Stability against breakup of K⁺ π⁺ K⁻ μ⁻

Four point charges move in continuous three-dimensional space, with H = Σ pᵢ²/2mᵢ + Σᵢ<ⱼ qᵢqⱼ/rᵢⱼ and ħ = 1. Particles 1 to 4 are K⁺, K⁻, π⁺, μ⁻, with charges +1, −1, +1, −1 and masses 4.672, 4.672, 1.321, 1 in muon masses, so that energies are in muonic hartree. Only Coulomb forces act, and nothing decays. E is the bottom of the spectrum, at zero total momentum. Labels such as 12 name groups of particles. Is there a bound state, and by how much?

All bounds are rounded outwards (lower ones down, upper ones up). Percentages come from the printed numbers and, except the first trial function's, are rounded down.

By the HVZ theorem the continuum starts at the lowest breakup into two fragments. A trial energy proves binding only against lower bounds on those. A fragment with no attraction counts as 0, and a pair with attraction −g/r and ν = 1/mᵢ + 1/mⱼ has −g²/(2ν). Triples are bounded below by a verified local energy (Barta) or by their pairs. Upper bounds come from Gaussians or from their own breakups. Rounded outwards:
12 (K⁺ K⁻): g = 1, ν = 1/4.672 + 1/4.672, energy −1.168
14 (K⁺ μ⁻): g = 1, ν = 1/4.672 + 1, energy [−0.411848, −0.411847]
23 (K⁻ π⁺): g = 1, ν = 1/4.672 + 1/1.321, energy [−0.514911, −0.514910]
34 (π⁺ μ⁻): g = 1, ν = 1/1.321 + 1, energy [−0.284576, −0.284575]
123 (K⁺ K⁻ π⁺): [−1.169600, −1.168000], not shown to be below its pair 12
124 (K⁺ K⁻ μ⁻): [−1.169590, −1.168000], not shown to be below its pair 12
134 (K⁺ π⁺ μ⁻): [−0.412635, −0.411847], not shown to be below its pair 14
234 (K⁻ π⁺ μ⁻): [−0.516055, −0.514910], not shown to be below its pair 23

The breakups are:
fragments | their charges | energy
12 + 34 | 0, 0 | [−1.452576, −1.452575]
124 + 3 | −1, +1 | [−1.169590, −1.168000]
123 + 4 | +1, −1 | [−1.169600, −1.168000]
14 + 23 | 0, 0 | [−0.926759, −0.926757]
234 + 1 | −1, +1 | [−0.516055, −0.514910]
134 + 2 | +1, −1 | [−0.412635, −0.411847]
13 + 24 | +2, −2 | 0
The lowest is 12 + 34.

A first trial function is exp(−Σ aᵢⱼrᵢⱼ²), with a₁₂ = 1.5, a₁₄ = 0.0013, a₂₃ = 0.0020, a₃₄ = 0.091 and the rest zero. Its kinetic energy is (3/2)Σaν ≈ (3/2)(1.5 × 0.4281 + 0.0013 × 1.214 + 0.0020 × 0.9710 + 0.091 × 1.757) ≈ 1.208. Each ⟨1/r⟩ is √(8/(πΩ)), where Ω is the pair's resistance in a network of conductances aᵢⱼ: Ω₁₂ = 0.6663, Ω₁₃ = 305.0, Ω₁₄ = 307.3, Ω₂₃ = 304.8, Ω₂₄ = 307.1, Ω₃₄ = 10.89. The potential energy is −1.955 + 0.09137 − 0.09103 − 0.09140 + 0.09106 − 0.4836 ≈ −2.439. The total, about −1.231, is 15% short of −1.452576.

Sums of such Gaussians, with every aᵢⱼ locally optimized as a random search adds terms, under a growing cap on their widths, give in ball arithmetic the upper bounds U. Margins are relative, and rounded down.
Gaussians | U | margin below −1.452576 | seconds
1 | −1.2296 | −15.4% | 0.1
3 | −1.4051 | −3.27% | 0.5
8 | −1.4472 | −0.371% | 1.4
20 | −1.451844 | −0.0504% | 3.3
60 | −1.452448 | −0.00882% | 6.6
200 | −1.452512 | −0.00441% | 20
With one Gaussian, this search didn't improve on the function above.

The best U stays 6.3×10⁻⁵ above the fragments' upper bound, with ⟨r₂₄⟩ = 100 in the last trial state. So no binding is found, though these bounds don't exclude it. A separate splitting of H into triples gives E ≥ −1.4905, so the binding energy is at most 0.0380.